A gap by homotopy, when a simple bound is too crude: 6 electrons in 6 orbitals of the molecule CH₆N₂ (SMILES NCN) with its N3–H8 and N3–H9 bonds stretched to 1.35 Å

The molecule CH₆N₂ (SMILES NCN, with its heavy atoms numbered from the left), with its N3–H8 and N3–H9 bonds stretched from 1.01 to 1.35 Å. Bond lengths in Å: C–N3 1.46; C–H6 1.10. We keep 6 electrons in 6 localized RHF/def2-SVP orbitals, and freeze the other 20. Filled in the mean field: 1 = σ(C–N3), 2 = σ(N3–H8), 3 = σ(C–H6). Empty: 4 = σ*(N3–H8), 5 = σ*(C–N3), 6 = σ*(C–H6).
H = Σ h_pq E_pq + ½ Σ (pq|rs) (E_pq E_rs − δ_qr E_ps), where E_pq = a†_p↑ a_q↑ + a†_p↓ a_q↓. It is defined by these rounded integrals, in millihartree, with h_pq = h_qp and (pq|rs) = (qp|rs) = (rs|pq). Any others are small, and are set to zero.
h11 = −3266, h22 = −2577, h33 = −2625, h44 = −1995, h55 = −2188, h66 = −1771, h12 = −166, h13 = −135, h14 = −34, h15 = 82, h16 = −26, h23 = −7, h24 = −352, h25 = 81, h26 = 12, h34 = −2, h35 = −103, h36 = −228, h45 = 34, h46 = 3, h56 = −75
(11|11) = 773, (11|22) = 444, (11|33) = 392, (11|44) = 436, (11|55) = 668, (11|66) = 405, (22|22) = 627, (22|33) = 241, (22|44) = 590, (22|55) = 406, (22|66) = 244, (33|33) = 704, (33|44) = 230, (33|55) = 429, (33|66) = 634, (44|44) = 605, (44|55) = 401, (44|66) = 234, (55|55) = 649, (55|66) = 445, (66|66) = 625
(12|12) = 25, (13|13) = 12, (14|14) = 23, (15|15) = 163, (16|16) = 14, (23|23) = 1, (24|24) = 174, (25|25) = 17, (26|26) = 1, (35|35) = 23, (36|36) = 153, (45|45) = 18, (46|46) = 1, (56|56) = 26
(11|12) = 8, (11|13) = 17, (11|14) = −8, (11|15) = −60, (11|16) = −4, (11|23) = 2, (11|24) = 137, (11|25) = −29, (11|26) = −3, (11|34) = 1, (11|35) = 35, (11|36) = 90, (11|45) = 5, (11|46) = −6, (11|56) = 14, (22|12) = 37, (22|13) = 6, (22|14) = 29, (22|15) = −97, (22|16) = −6, (22|23) = 2, (22|24) = 40, (22|25) = −3, (22|26) = −9, (22|34) = 2, (22|35) = 19, (22|36) = 27, (22|45) = −2, (22|46) = −4, (22|56) = 13, (33|12) = 1, (33|13) = 11, (33|14) = −3, (33|15) = 87, (33|16) = 25, (33|23) = −8, (33|24) = 30, (33|25) = −19, (33|26) = 3, (33|34) = −2, (33|35) = 3, (33|36) = 4, (33|45) = −4, (33|46) = −4, (33|56) = 12, (44|12) = 24, (44|13) = 4, (44|14) = 21, (44|15) = −104, (44|16) = −7, (44|23) = 2, (44|24) = 16, (44|25) = 3, (44|26) = −8, (44|34) = 2, (44|35) = 18, (44|36) = 26, (44|45) = 5, (44|46) = −4, (44|56) = 11, (55|12) = 1, (55|13) = 11, (55|14) = −9, (55|15) = −10, (55|16) = −5, (55|23) = 1, (55|24) = 123, (55|25) = −24, (55|26) = −1, (55|34) = 1, (55|35) = 23, (55|36) = 108, (55|45) = 8, (55|46) = −5, (55|56) = 3, (66|12) = −2, (66|13) = 6, (66|14) = −5, (66|15) = 91, (66|16) = 17, (66|23) = −6, (66|24) = 34, (66|25) = −20, (66|26) = 4, (66|34) = −2, (66|36) = 7, (66|45) = −3, (66|46) = −4, (66|56) = 4
(12|13) = 2, (12|14) = 22, (12|15) = −17, (12|16) = 1, (12|24) = 12, (12|25) = −13, (12|26) = −2, (12|34) = −1, (12|35) = 2, (12|36) = −5, (12|45) = −15, (12|46) = −1, (12|56) = 4, (13|14) = 1, (13|15) = 8, (13|16) = 10, (13|24) = −1, (13|25) = −2, (13|26) = −1, (13|35) = 14, (13|36) = 10, (13|45) = −1, (13|56) = 13, (14|15) = −4, (14|16) = 1, (14|24) = −2, (14|25) = −13, (14|26) = −2, (14|34) = −1, (14|36) = −3, (14|45) = −18, (14|46) = −1, (14|56) = 2, (15|16) = 8, (15|23) = −2, (15|24) = −58, (15|25) = −10, (15|26) = 5, (15|34) = −2, (15|35) = −4, (15|36) = 38, (15|45) = −9, (15|46) = 2, (15|56) = −8, (16|23) = −1, (16|24) = −5, (16|26) = −1, (16|35) = 12, (16|36) = −6, (16|45) = −1, (16|56) = 16, (23|24) = 1, (23|25) = 1, (23|36) = 2, (23|45) = 1, (23|56) = −1, (24|25) = −5, (24|26) = −2, (24|35) = 7, (24|36) = 11, (24|45) = 9, (24|46) = −4, (24|56) = 4, (25|26) = 1, (25|34) = 1, (25|35) = −1, (25|36) = −8, (25|45) = 15, (25|46) = 1, (26|35) = −2, (26|36) = −2, (26|45) = 1, (26|46) = 1, (26|56) = −3, (34|36) = −1, (34|45) = 1, (35|36) = 7, (35|46) = −1, (35|56) = 20, (36|45) = −1, (36|46) = −1, (36|56) = −8, (46|56) = −1

The aim is a proved window on the lowest singlet level, starting from an operator below H whose levels can be written down. The exact low levels and their states were computed first, by diagonalization. No proof relies on them, but they were used to pose the problem, and help to choose where to start, which bounds to try or keep and when to stop. A ket such as |2u2d00⟩ is the normalized, spin-adapted configuration with those occupations n1, n2, …, where u and d are single electrons that raise and lower the running spin by ½ (Condon–Shortley phases, creators in orbital order). Numbers are shown rounded, so 0.00 need not be exactly zero, and bounds are rounded outwards. Any number whose inputs aren't all shown comes from unrounded values, and a list of the lowest or largest may stop within a tie.

Setting up
E₁ ≤ E₂ ≤ … are the levels of H on the 175 singlet configurations of 6 electrons.
Measure energies from ⟨222000|H|222000⟩ = 2h11 + 2h22 + 2h33 + (11|11) + (22|22) + (33|33) + 4(11|22) + 4(11|33) + 4(22|33) − 2(12|12) − 2(13|13) − 2(23|23) = −2·3266 − 2·2577 − 2·2625 + 773 + 627 + 704 + 4·444 + 4·392 + 4·241 − 2·25 − 2·12 − 2 = −10600. The mean field of |222000⟩, F_pq = h_pq + Σ_r n_r [(pq|rr) − ½(pr|rq)], has F11 = −858, F22 = −606, F33 = −668, F44 = 320, F55 = 615, F66 = 627, F12 = −119, F13 = −95, F23 = −11, F45 = 41, F46 = −23 and F56 = −13, with the rest at most 2 in size.
The lowest diagonal energies:
  |222000⟩ at 0
  ⟨2u2d00|H|2u2d00⟩ = F44 − F22 − (22|44) + 2(24|24) = 320 + 606 − 590 + 2·174 = 684 (σ(N3–H8) → σ*(N3–H8))
  ⟨22ud00|H|22ud00⟩ = F44 − F33 − (33|44) = 320 + 668 − 230 = 758 (σ(C–H6) → σ*(N3–H8))
  |u22d00⟩ at 788

A trial state for E₁
Let ψ be the normalized lowest state in a trial space of selected configurations, with the mean μ (an upper bound), the residual r = (H − μ)ψ and the variance σ² = |r|². Select |222000⟩. Then μ = 0.0 and σ² = 99200. Adding a configuration f, with residual r and Δ = H_ff − μ, should lower μ by the second-order gain √(Δ²/4 + r²) − Δ/2 ≈ r²/Δ. Each addition cancels its share of σ², but brings new residuals.
Candidates to add:
  |220002⟩ (σ(C–H6)² → σ*(C–H6)²): r = 153, Δ = 1689, gain 14, share 24%
  |202200⟩ (σ(N3–H8)² → σ*(N3–H8)²): r = 174, Δ = 1072, gain 28, share 31%
  |ud2ud0⟩: r = 71, Δ = 1375.5, gain 3.7, share 5%
  |022020⟩ (σ(C–N3)² → σ*(C–N3)²): r = 163, Δ = 2022, gain 13, share 27%
Add |220002⟩, |202200⟩ and |022020⟩, the best three of these for μ. Then μ = −53.1 and σ² = 18500. If the first level is E and the second is at least β > μ, then ⟨(H − E)(H − β)⟩ ≥ 0 gives Temple's bound E ≥ μ − σ²/(β − μ), whose last term is the loss.

Dropping every square
For any occupations ν, put ρ_pp = n_p − ν_p and, for p < q, ρ_pq = E_pq + E_qp. With a and b running over these pairs, H = c + Σ u_a ρ_a + W, where W = ½ Σ (a|b) ρ_a ρ_b and u_pq = h_pq + Σ_r [ν_r (pq|rr) − ½(pr|rq)]. Any part of W with a positive definite matrix is a sum of squares and can be dropped, as in Onsager's argument.
Take ν from |222000⟩, so that u_pq = F_pq + ½ Σ_r (ν_r − 1)(pr|rq):
  u11 = −858 + ½(773 + 25 + 12 − 23 − 163 − 14) = −553
  u22 = −606 + ½(25 + 627 + 1 − 174 − 17 − 1) = −375.5
  u33 = −668 + ½(12 + 1 + 704 − 23 − 153) = −397.5
  u44 = 320 + ½(23 + 174 − 605 − 18 − 1) = 106.5
  u55 = 615 + ½(163 + 17 + 23 − 18 − 649 − 26) = 370
  u66 = 627 + ½(14 + 1 + 153 − 1 − 26 − 625) = 385
  u12 = −119 + ½(8 + 37 + 2 + 10 + 1) = −90
  u15 = 1 + ½(−60 − 13 + 14 + 18 + 10 − 16) = −22.5
  u13 = −75.5, u14 = −6, u16 = −2, u23 = −11.5, u24 = 15, u25 = −2, u26 = −3, u34 = −0.5, u35 = −3, u36 = −6.5, u45 = 30.5, u46 = −20, u56 = −8.5
There W has the mean ½ Σ (pq|pq)⟨ρ_pq²⟩ = 23 + 163 + 14 + 174 + 17 + 1 + 23 + 153 = 568, so c = −568. The rounded matrix (a|b) is positive definite, by an exact check, once 1 is added to each (pq|pq) with p < q. As ρ_pq² ≤ 4, this shows that W ≥ −½·1·4·15 = −30. That leaves the one-electron operator 2054 + Σ u_pq E_pq. Rotating the orbitals to diagonalize u turns its diagonal into −616.4, −331.0, −379.8, 102.3, 367.9 and 392.5. The lowest fillings in this sector:
  222000, one singlet: 2054 − 2·616.4 − 2·331.0 − 2·379.8 = −600.4
  212100, one singlet: −600.4 + 331.0 + 102.3 = −167.1
  221100, one singlet: −600.4 + 379.8 + 102.3 = −118.3
  212010, one singlet: −600.4 + 331.0 + 367.9 = 98.5
  122100, one singlet: −600.4 + 616.4 + 102.3 = 118.3
So E₁ ≥ −601, E₂ ≥ −168, E₃ ≥ −119 and E₄ ≥ 98. With β = −168, which isn't above μ, there's no bound yet.

Putting the squares back gradually
Call that one-electron operator B. As V = H − B ≥ 0, every level of H(s) = B + sV rises with s. So start from a level of B that is high enough, and raise s, so that the level below rises towards it. A lower bound on that level there holds for all larger s, which leaves one level fewer to follow (Goerisch's and Plum's homotopy).
The eigenvalues θ₁ ≤ θ₂ ≤ … of H in a trial space of selected configurations (Ritz values) bound the levels from above. Their unit vectors φ_k, with the largest coefficient positive, have residuals r_k = (H − θ_k)φ_k outside that space. Lehmann's bound is Temple's for m states at once. If level m + 1 is at least β > θ_m, then levels 1 to m are at least the eigenvalues, in order, of the matrix L_kl = θ_k δ_kl − r_k·r_l/√((β − θ_k)(β − θ_l)). For every s, select the 120 configurations with at most three electrons moved from |222000⟩. Each bound is L's top eigenvalue. At each stage, scan all the remaining s up to 1, in steps of 0.02, and take the one with the highest bound plus 15s, which favours long steps. The rows show that s, up to two others near it and the one nearest the estimate. The homotopy was run from each of B's levels 3 to 8, in each of three trial spaces. The run below was picked, among those of at most four stages that raise s at least twice, for a wide gap at a low cost. A run with more stages reached β = 129 (computed).
At s = 0, θ₃ = −118 belongs to 0.86|22ud00⟩ − 0.47|2u2d00⟩ + …, in which ⟨V⟩ = 828. So it should reach β = 98 near s = 216/828 = 0.26. From the scan:
  s = 0.24: θ₃ = 75.9, L33 = 75.9 − 11.3/22.1 = 75.4, level 3 ≥ 75
  s = 0.26: θ₃ = 91.7, L33 = 91.67 − 13.5/6.33 = 89.5, level 3 ≥ 89
  s = 0.28: θ₃ = 107.4, too far
Take s = 0.26, so E₃ ≥ 89.
At s = 0.26, θ₂ = 30 belongs to 0.78|2u2d00⟩ − 0.47|u22d00⟩ + …, in which ⟨V⟩ = 740. So it should reach β = 89 near s = 0.26 + 59/740 = 0.34. From the scan:
  s = 0.28: θ₂ = 45.0, L22 = 45.0 − 14.3/44.0 = 44.7, level 2 ≥ 44
  s = 0.32: θ₂ = 74.3, L22 = 74.3 − 20.7/14.7 = 72.9, level 2 ≥ 72
  s = 0.34: θ₂ = 88.9, L22 = 88.92712 − 24.903/0.07288 = −252.8, level 2 ≥ −253
  s = 0.36: θ₂ = 103.5, too far
Take s = 0.32, so E₂ ≥ 72.

Closing the window on E₁
With β = 72, E₁ ≥ −53.1 − 18500/125 = −202. From here, aim for a window of at most 10 on E₁.

Improving the trial state for E₁
The largest |r| are 63 on |ud2ud0⟩, 54 on |uu2dd0⟩ and 47 on |u2d0ud⟩. Totals above each cut:
  above 20: nine configurations, gain 8.3, share 82%
  above 10: 19 configurations, gain 9.5, share 94%
  above 5: 34 configurations, gain 10, share 99%
  above 2: 48 configurations, gain 10, share 99.7%
This step's goal is to bring the window on E₁ below 9.2. Of the cuts on |r| that were tried (50, 30, 20, 10 and 5), take the highest that meets the goal. Add all above 10, and then any whose new residuals are above it, which takes the trial space from four to 27 configurations. Then μ = −62.1 and σ² = 998. So E₁ ≥ −62.1 − 998/134 = −69.6.

Result
So E₁ lies in [−69.6, −62.1], a window of 7.5. Diagonalization gives E₁ = −62.65 and E₂ = 541 (computed).

A second case: 6 electrons in 6 orbitals of the molecule CH₆N₂ (SMILES NCN) with its N3–H8 and N3–H9 bonds stretched to 1.60 Å

The molecule CH₆N₂ (SMILES NCN, with its heavy atoms numbered from the left), with its N3–H8 and N3–H9 bonds stretched from 1.01 to 1.60 Å. Bond lengths in Å: C–N3 1.46; C–H6 1.10. We keep 6 electrons in 6 localized RHF/def2-SVP orbitals, and freeze the other 20. Filled in the mean field: 1 = σ(C–N3), 2 = σ(N3–H8), 3 = σ(C–H6). Empty: 4 = σ*(N3–H8), 5 = σ*(C–N3), 6 = σ*(C–H6).
Now H has these integrals:
h11 = −3265, h22 = −2352, h33 = −2623, h44 = −1986, h55 = −2165, h66 = −1760, h12 = −102, h13 = −136, h14 = −34, h15 = 74, h16 = −27, h23 = −10, h24 = −380, h25 = 72, h26 = 10, h34 = −1, h35 = −103, h36 = −222, h45 = 29, h46 = 5, h56 = −74
(11|11) = 779, (11|22) = 428, (11|33) = 393, (11|44) = 429, (11|55) = 666, (11|66) = 402, (22|22) = 544, (22|33) = 236, (22|44) = 535, (22|55) = 383, (22|66) = 238, (33|33) = 704, (33|44) = 226, (33|55) = 432, (33|66) = 634, (44|44) = 565, (44|55) = 387, (44|66) = 229, (55|55) = 647, (55|66) = 445, (66|66) = 626
(12|12) = 29, (13|13) = 12, (14|14) = 26, (15|15) = 161, (16|16) = 13, (23|23) = 1, (24|24) = 177, (25|25) = 16, (26|26) = 1, (35|35) = 23, (36|36) = 153, (45|45) = 18, (46|46) = 1, (56|56) = 26
(11|12) = −4, (11|13) = 17, (11|14) = −6, (11|15) = −69, (11|16) = −3, (11|23) = 5, (11|24) = 151, (11|25) = −26, (11|26) = −2, (11|34) = 2, (11|35) = 36, (11|36) = 88, (11|45) = 8, (11|46) = −8, (11|56) = 17, (22|12) = 35, (22|13) = 6, (22|14) = 26, (22|15) = −86, (22|16) = −7, (22|23) = 4, (22|24) = 32, (22|25) = 1, (22|26) = −9, (22|34) = 4, (22|35) = 18, (22|36) = 26, (22|45) = −1, (22|46) = −4, (22|56) = 11, (33|12) = −4, (33|13) = 10, (33|14) = −2, (33|15) = 85, (33|16) = 25, (33|23) = −10, (33|24) = 36, (33|25) = −20, (33|26) = 4, (33|34) = −6, (33|35) = 4, (33|36) = 5, (33|45) = −3, (33|46) = −5, (33|56) = 13, (44|12) = 25, (44|13) = 4, (44|14) = 19, (44|15) = −99, (44|16) = −7, (44|23) = 3, (44|24) = 16, (44|25) = 6, (44|26) = −9, (44|34) = 5, (44|35) = 18, (44|36) = 25, (44|45) = 5, (44|46) = −4, (44|56) = 11, (55|12) = −11, (55|13) = 11, (55|14) = −8, (55|15) = −9, (55|16) = −5, (55|23) = 2, (55|24) = 130, (55|25) = −23, (55|35) = 23, (55|36) = 108, (55|45) = 11, (55|46) = −7, (55|56) = 4, (66|12) = −8, (66|13) = 5, (66|14) = −4, (66|15) = 89, (66|16) = 18, (66|23) = −8, (66|24) = 39, (66|25) = −22, (66|26) = 6, (66|34) = −5, (66|36) = 5, (66|45) = −2, (66|46) = −4, (66|56) = 4
(12|13) = 3, (12|14) = 25, (12|15) = −18, (12|16) = 2, (12|24) = 8, (12|25) = −11, (12|26) = −3, (12|35) = 1, (12|36) = −8, (12|45) = −16, (12|46) = −1, (12|56) = 5, (13|14) = 2, (13|15) = 8, (13|16) = 10, (13|23) = −1, (13|25) = −2, (13|26) = −2, (13|35) = 15, (13|36) = 10, (13|45) = −2, (13|56) = 13, (14|15) = −5, (14|16) = 1, (14|24) = 1, (14|25) = −13, (14|26) = −2, (14|34) = −1, (14|36) = −3, (14|45) = −18, (14|46) = −1, (14|56) = 3, (15|16) = 9, (15|23) = −3, (15|24) = −59, (15|25) = −14, (15|26) = 6, (15|34) = −3, (15|35) = −4, (15|36) = 37, (15|45) = −9, (15|46) = 2, (15|56) = −8, (16|23) = −2, (16|24) = −5, (16|26) = −1, (16|34) = −1, (16|35) = 12, (16|36) = −6, (16|45) = −1, (16|56) = 16, (23|24) = 3, (23|25) = 1, (23|36) = 2, (23|45) = 1, (23|56) = −2, (24|25) = −4, (24|26) = −2, (24|35) = 8, (24|36) = 13, (24|45) = 11, (24|46) = −5, (24|56) = 5, (25|34) = 1, (25|35) = −1, (25|36) = −9, (25|45) = 14, (25|46) = 1, (26|35) = −2, (26|36) = −2, (26|45) = 1, (26|46) = 1, (26|56) = −3, (34|36) = −1, (34|45) = 1, (35|36) = 7, (35|46) = −1, (35|56) = 20, (36|46) = −2, (36|56) = −8, (45|56) = −1, (46|56) = −1

The aim is a proved window on the lowest singlet level, starting from an operator below H whose levels can be written down. Again the exact levels and states were used to pose the problem, and help to choose where to start, which bounds to try or keep and when to stop.

Setting up
E₁ ≤ E₂ ≤ … are the levels of H on the 175 singlet configurations of 6 electrons.
Measure energies from ⟨222000|H|222000⟩ = 2h11 + 2h22 + 2h33 + (11|11) + (22|22) + (33|33) + 4(11|22) + 4(11|33) + 4(22|33) − 2(12|12) − 2(13|13) − 2(23|23) = −2·3265 − 2·2352 − 2·2623 + 779 + 544 + 704 + 4·428 + 4·393 + 4·236 − 2·29 − 2·12 − 2 = −10309. The mean field of |222000⟩ has F11 = −885, F22 = −510, F33 = −674, F44 = 191, F55 = 597, F66 = 621, F12 = −78, F13 = −97, F23 = −9, F45 = 46, F46 = −27 and F56 = −8, with the rest at most 1 in size.
The lowest diagonal energies:
  |222000⟩ at 0
  ⟨2u2d00|H|2u2d00⟩ = F44 − F22 − (22|44) + 2(24|24) = 191 + 510 − 535 + 2·177 = 520 (σ(N3–H8) → σ*(N3–H8))
  ⟨22ud00|H|22ud00⟩ = F44 − F33 − (33|44) = 191 + 674 − 226 = 639 (σ(C–H6) → σ*(N3–H8))
  ⟨u22d00|H|u22d00⟩ = F44 − F11 − (11|44) + 2(14|14) = 191 + 885 − 429 + 2·26 = 699 (σ(C–N3) → σ*(N3–H8))
  |202200⟩ at 725

A trial state for E₁
Select |222000⟩. Then μ = 0.0 and σ² = 100000.
Candidates to add:
  |220002⟩ (σ(C–H6)² → σ*(C–H6)²): r = 153, Δ = 1690, gain 14, share 23%
  |202200⟩ (σ(N3–H8)² → σ*(N3–H8)²): r = 177, Δ = 725, gain 41, share 31%
  |ud2ud0⟩: r = 72, Δ = 1222, gain 4.2, share 5%
  |022020⟩ (σ(C–N3)² → σ*(C–N3)²): r = 161, Δ = 2048, gain 13, share 26%
Add |220002⟩, |202200⟩ and |022020⟩, the best three of these for μ. Then μ = −65.2 and σ² = 19500.

Dropping every square
Take ν from |222000⟩, so that u_pq = F_pq + ½ Σ_r (ν_r − 1)(pr|rq):
  u11 = −885 + ½(779 + 29 + 12 − 26 − 161 − 13) = −575
  u22 = −510 + ½(29 + 544 + 1 − 177 − 16 − 1) = −320
  u33 = −674 + ½(12 + 1 + 704 − 23 − 153) = −403.5
  u44 = 191 + ½(26 + 177 − 565 − 18 − 1) = 0.5
  u55 = 597 + ½(161 + 16 + 23 − 18 − 647 − 26) = 351.5
  u66 = 621 + ½(13 + 1 + 153 − 1 − 26 − 626) = 378
  u12 = −78 + ½(−4 + 35 − 1 − 1 + 14 + 1) = −56
  u15 = −1 + ½(−69 − 11 + 15 + 18 + 9 − 16) = −28
  u13 = −78, u14 = −4, u16 = −3.5, u23 = −9, u24 = 14, u25 = −2, u26 = −2, u34 = −2, u35 = −1.5, u36 = −4, u45 = 34, u46 = −23.5, u56 = −4
There W has the mean ½ Σ (pq|pq)⟨ρ_pq²⟩ = 26 + 161 + 13 + 177 + 16 + 1 + 23 + 153 = 570, so c = −570. The rounded matrix (a|b) is positive definite, by an exact check, once 1.5 is added to each (pq|pq) with p < q. As ρ_pq² ≤ 4, this shows that W ≥ −½·1.5·4·15 = −45. That leaves the one-electron operator 1982 + Σ u_pq E_pq. Rotating the orbitals to diagonalize u turns its diagonal into −616.4, −308.2, −375.5, −3.5, 354.1 and 380.9. The lowest fillings in this sector:
  222000, one singlet: 1982 − 2·616.36 − 2·308.2 − 2·375.5 = −618.1
  212100, one singlet: −618.1 + 308.2 − 3.5 = −313.4
  221100, one singlet: −618.1 + 375.5 − 3.5 = −246.1
  202200, one singlet: −618.1 + 2·308.2 − 2·3.5 = −8.7
  122100, one singlet: −618.1 + 616.4 − 3.5 = −5.2
  212010, one singlet: −618.1 + 308.2 + 354.1 = 44.2
  211200, one singlet: −618.1 + 308.2 + 375.5 − 2·3.5 = 58.6
So E₁ ≥ −619, E₂ ≥ −314, E₅ ≥ −6 and E₆ ≥ 44. With β = −314, which isn't above μ, there's no bound yet.

Putting the squares back gradually
For every s, select the 165 configurations with at most four electrons moved from |222000⟩. The homotopy was run from each of B's levels 3 to 8, in each of three trial spaces. The run below was picked, among those of at most four stages that raise s at least twice, for a wide gap at a low cost.
At s = 0, θ₅ = −5 belongs to 0.91|u22d00⟩ + 0.34|22ud00⟩ + …, in which ⟨V⟩ = 780. So it should reach β = 44 near s = 49/780 = 0.06. From the scan:
  s = 0: θ₅ = −5.2, L55 = −5.2 − 0.0000001/49.2 = −5.2, level 5 ≥ −6
  s = 0.06: θ₅ = 41.4, L55 = 41.41 − 0.0311/2.59 = 41.4, level 5 ≥ 41
Take s = 0.06, so E₅ ≥ 41.
At s = 0.06, θ₄ = 33 belongs to 0.90|202200⟩ + 0.29|ud2200⟩ + …, in which ⟨V⟩ = 688. So it should reach β = 41 near s = 0.06 + 8/688 = 0.07. From the scan:
  s = 0.06: θ₄ = 32.8, L44 = 32.81 − 0.428/8.19 = 32.8, level 4 ≥ 32
  s = 0.08: θ₄ = 46.5, too far
Take s = 0.06, so E₄ ≥ 32.
At s = 0.06, θ₃ = −197 belongs to 0.92|22ud00⟩ − 0.32|u22d00⟩ + …, in which ⟨V⟩ = 811. So it should reach β = 32 near s = 0.06 + 229/811 = 0.34. From the scan:
  s = 0.32: θ₃ = 8.5, L33 = 8.5 − 1.47/23.5 = 8.4, level 3 ≥ 8
  s = 0.34: θ₃ = 23.9, L33 = 23.89 − 1.91/8.11 = 23.65, level 3 ≥ 23
  s = 0.38: θ₃ = 54.5, too far
Take s = 0.34, so E₃ ≥ 23.
At s = 0.34, θ₂ = −47 belongs to 0.94|2u2d00⟩ − 0.27|u22d00⟩ + …, in which ⟨V⟩ = 762. So it should reach β = 23 near s = 0.34 + 70/762 = 0.43. From the scan:
  s = 0.34: θ₂ = −46.6, L22 = −46.6 − 12.5/69.6 = −46.8, level 2 ≥ −47
  s = 0.38: θ₂ = −16.3, L22 = −16.3 − 19.1/39.3 = −16.8, level 2 ≥ −17
  s = 0.42: θ₂ = 13.9, L22 = 13.9 − 27.8/9.10 = 10.8, level 2 ≥ 10
  s = 0.44: θ₂ = 28.9, too far
Take s = 0.42, so E₂ ≥ 10.

Closing the window on E₁
With β = 10, E₁ ≥ −65.2 − 19500/75.2 = −325. From here, aim for a window of at most 2 on E₁.

Improving the trial state for E₁
The largest |r| are 62 on |ud2ud0⟩, 48 on |200202⟩ and 48 on |002220⟩. Totals above each cut:
  above 20: nine configurations, gain 8.8, share 80%
  above 10: 21 configurations, gain 10, share 94%
  above 5: 37 configurations, gain 11, share 99%
  above 3: 49 configurations, gain 11, share 99.5%
This step's goal is to bring the window on E₁ below 1.8. Of the cuts on |r| that were tried (50, 30, 20, 10, 5 and 3), take the highest that meets the goal. Add all above 3, and then any whose new residuals are above it, which takes the trial space from four to 69 configurations. Then μ = −75.64 and σ² = 107. So E₁ ≥ −75.6397 − 107/85.6 = −76.89.

Result
So E₁ lies in [−76.89, −75.63], a window of 1.26. Diagonalization gives E₁ = −75.686 and E₂ = 428 (computed).